The hyperfine ground state of a quantum dot with 234 nuclei

A spin 1/2, S₁, has H = Σ A S₁·I (model values, MHz) with 4 × ⁷⁵As (I = 3/2, A = 40), 6 × ¹¹⁵In (I = 9/2, A = 24), 12 × ¹¹⁵In (I = 9/2, A = 15), 12 × ⁷¹Ga (I = 3/2, A = 12), 50 × ²⁷Al (I = 5/2, A = 10), 50 × ⁷⁵As (I = 3/2, A = 4) and 100 × ⁷⁵As (I = 3/2, A = 2). Bound the lowest energy E₀.

Bounds are rounded outwards (lower ones down, upper ones up), term by term in the sums for δ and for the coupled state. Errors come from the printed bounds.

E₀ is at least the sum of the minima of H's parts, and for spins a ≤ b a dot product lies between −a(b+1) and ab. Nucleus by nucleus, E₀ ≥ −4×40×(1/2)×(3/2 + 1) − 6×24×(1/2)×(9/2 + 1) − 12×15×(1/2)×(9/2 + 1) − 12×12×(1/2)×(3/2 + 1) − 50×10×(1/2)×(5/2 + 1) − 50×4×(1/2)×(3/2 + 1) − 100×2×(1/2)×(3/2 + 1) = −2646.

Call the groups' total spins S₂ to S₈. A star of bonds has no sign problem, so by Perron–Frobenius the ground state has each at its largest size, K = 4×3/2 = 6 for S₂, 6×9/2 = 27 for S₃, 12×9/2 = 54 for S₄, 12×3/2 = 18 for S₅, 50×5/2 = 125 for S₆, 50×3/2 = 75 for S₇ and 100×3/2 = 150 for S₈. Lieb–Mattis gives its total spin, S = |6 + 27 + 54 + 18 + 125 + 75 + 150 − 1/2| = 909/2. The collinear state gives E₀ ≤ −(1/2)×(40×6 + 24×27 + 15×54 + 12×18 + 10×125 + 4×75 + 2×150) = −1882, and group by group E₀ ≥ −40×(1/2)×(6 + 1) − 24×(1/2)×(27 + 1) − 15×(1/2)×(54 + 1) − 12×(1/2)×(18 + 1) − 10×(1/2)×(125 + 1) − 4×(1/2)×(75 + 1) − 2×(1/2)×(150 + 1) = −1935.5.

Slice the couplings into nested layers, each with one coupling to a sum of spins S(…):
  16 S₁·S₂ ≥ −16×(1/2)×(6 + 1) = −56
  9 S₁·S(2,3) ≥ −9×(1/2)×(33 + 1) = −153
  3 S₁·S(2,3,4) ≥ −3×(1/2)×(87 + 1) = −132
  2 S₁·S(2,3,4,5) ≥ −2×(1/2)×(105 + 1) = −106
  6 S₁·S(2…6) ≥ −6×(1/2)×(230 + 1) = −693
  2 S₁·S(2…7) ≥ −2×(1/2)×(305 + 1) = −306
  2 S₁·S(2…8) ≥ −2×(1/2)×(455 + 1) = −456
So E₀ ≥ −1902.

For spin 1/2 and A > 0 the ground state has every group up and the central spin down, mixed with single flip-flops. Its energy is −ΣAK/2 − δ, where the secular equation reads δ = Σ A²K/(2ΣAK + 2δ − A). Here 2ΣAK = 7528 and A²K = 40²×6 = 9600, 24²×27 = 15552, 15²×54 = 12150, 12²×18 = 2592, 10²×125 = 12500, 4²×75 = 1200, 2²×150 = 600. The right side falls with δ, so upper and lower bounds alternate, starting from half the largest A:
  δ ≤ 20 gives δ ≥ 9600/7528 + 15552/7544 + 12150/7553 + 2592/7556 + 12500/7558 + 1200/7564 + 600/7566 ≥ 1.275 + 2.061 + 1.608 + 0.343 + 1.653 + 0.158 + 0.079 = 7.177
  δ ≥ 7.177 gives δ ≤ 9600/7502.354 + 15552/7518.354 + 12150/7527.354 + 2592/7530.354 + 12500/7532.354 + 1200/7538.354 + 600/7540.354 ≤ 1.28 + 2.069 + 1.615 + 0.345 + 1.66 + 0.16 + 0.08 = 7.209
So E₀ ≥ −(7528/4 + 7.209) = −1889.209, and E₀ ≤ −1889.177.

From above, couple spins of sizes a and b to c (a ⊗ b → c), step by step. In a coupled state Sᵢ acts as gᵢS(X) (projection theorem), with g = 1 at first. Joining X to Y adds the energy G times the product S(X)·S(Y), where G = Σ A gᵢgⱼ over the bonds between them:
  Align S(2…6) to 230: g = 3/115 for spin 6, 9/115 for spin 18, 27/230 for spin 27, 27/115 for spin 54 and 25/46 for spin 125.
  Align S(7,8) to 225: g = 1/3 for spin 75 and 2/3 for spin 150.
  S₁ with S(2…6), 1/2 ⊗ 230 → 459/2: product (52899.75 − 0.75 − 53130)/2 = −115.5, G = 40×(3/115) + 24×(27/230) + 15×(27/115) + 12×(9/115) + 10×(25/46) = 1582/115, energy < −1588.87; g scales by (0.75 − 115.5)/52899.75 = −1/461 and 462/461.
  S(1…6) with S(7,8), 459/2 ⊗ 225 → 909/2: product (207024.75 − 52899.75 − 50850)/2 = 51637.5, G = 4×(−1/461)×(1/3) + 2×(−1/461)×(2/3) = −8/1383, energy < −298.69.
So E₀ ≤ −1588.87 − 298.69 < −1887.5, with S = 909/2.

Diagonalizing 8 states certifies −1889.2047 ≤ E₀ ≤ −1889.2046 MHz. Measured from the upper end, and relative to the 7.2046 that it gains below the collinear state, the errors are 10504% for nuclei, 643% for groups, 178% for layers, 0.061% for δ's lower bound on E₀ and 24% for the coupled state. At total Sᶻ = 909/2, ⟨Sᶻ⟩ ≈ −0.498 for S₁, 6.000 for S₂, 26.999 for S₃, 54.000 for S₄, 18.000 for S₅, 125.000 for S₆, 75.000 for S₇ and 150.000 for S₈, which add up to it apart from rounding.